Relaxation rate of a birth–death process with saturable gain

A count n = 0, 1, 2, … rises by one at rate b(n) = 4n/(n + 2) + 12(n + 1)/(n + 7) (saturating self-activation + saturable gain) and falls by one at rate d(n) = 2n (decay). Bound the generator's gap Δ, with no cut-off on n.

Bounds are rounded outwards (lower ones down, upper ones up), and the constant B in Hardy's inequality is rounded up. Percentages come from the printed bounds.

For any observable f, the differences f(n+1) − f(n) decay under a tridiagonal matrix whose row n is −d(n), a(n) = b(n) + d(n+1), −b(n+1). Constants drop out, so its lowest level is Δ. A positive trial vector with successive ratios v(n) gives Chen's Barta-type bound Δ ≥ inf κ(n), κ = a(n) − d(n)/v(n−1) − b(n+1)v(n).
With v = 1, κ = (2n⁴ + 40n³ + 194n² + 260n − 208)/[(n + 7)(n + 8)(n + 3)(n + 2)], and runs −13/21, 1/3, 0.8, 1.08, 1.26, 127/91, …. Its least value is at n = 0, and gives no bound.

From π(n+1)/π(n) = b(n)/d(n+1), the equilibrium π runs 0.153, 0.131, 0.142, 0.142, 0.128, 0.104, 0.077, 0.052, 0.032, 0.019, 0.010, 0.0051, 0.0024, …, with median 3 and peaks at 0 and 3. Hardy's inequality gives Δ ≥ 1/(4B), where B is the largest product of a tail's probability and the resistance Σ1/(πb) between it and the median. From the unrounded π, the largest on each side are 0.153 × 6.74 for n ≤ 0 and 0.199 × 3.02 for n ≥ 6. So Δ ≥ 1/(4 × 1.04) ≥ 0.240.

To force κ ≥ x, take p(n) = b(n+1)v(n) from the pivots p(n) = a(n) − x − b(n)d(n)/p(n−1):
n | b | d | a | p at x = 0.87, rounded down | at 0.88, up
0 | 12/7 | 0 | 26/7 | 2.844 | 2.835
1 | 13/3 | 2 | 25/3 | 4.415 | 4.397
2 | 6 | 4 | 12 | 5.693 | 5.662
3 | 7.2 | 6 | 15.2 | 6.741 | 6.691
4 | 268/33 | 8 | 598/33 | 7.613 | 7.532
5 | 62/7 | 10 | 146/7 | 8.352 | 8.218
6 | 123/13 | 12 | 305/13 | 8.997 | 8.766
7 | 628/63 | 14 | 1636/63 | 9.586 | 9.169
8 | 10.4 | 16 | 28.4 | 10.17 | 9.372
9 | 237/22 | 18 | 677/22 | 10.83 | 9.203
10 | 566/51 | 20 | 1688/51 | 11.73 | 8.1
11 | 148/13 | 22 | 460/13 | – | 3.584
12 | 1548/133 | 24 | 5006/133 | – | −41.18
As p(10) ≥ b(11), continue with v = 1. Then κ(11 + j) − 0.87 ≥ (113j⁴ + 7232j³ + 164099j² + 1580384j + 5449572)/[100(j + 19)(j + 13)(j + 18)(j + 14)] ≥ 0, so Δ ≥ 0.87. The pivot −41.18 shows that a finite block has a level at or below 0.88, so Δ ≤ 0.88.

The same two tests, with x optimized:
pivots kept | tail v | Δ ≥ | Δ ≤ | width over the best upper bound | seconds
3 | 1 | 0.354 | 1.71 | 155% | 0.2
6 | 1 | 0.780 | 1.09 | 35% | 0.2
9 | 1 | 0.862 | 0.922 | 6.9% | 0.2
11 | 1 | 0.8718 | 0.888 | 1.9% | 0.2
14 | 1 | 0.87392 | 0.8755 | 0.18% | 0.2
17 | 1 | 0.874053 | 0.874139 | 0.0098% | 0.3
20 | 1 | 0.874058 | 0.874062 | <0.001% | 0.2

So 0.874058 ≤ Δ ≤ 0.874062, a width of under 0.001% of the upper bound. Hardy reaches 27% of that bound. The test function n has ⟨b⟩/Var n ≈ 6.67/6.70, about 1.14 times that bound (uncertified).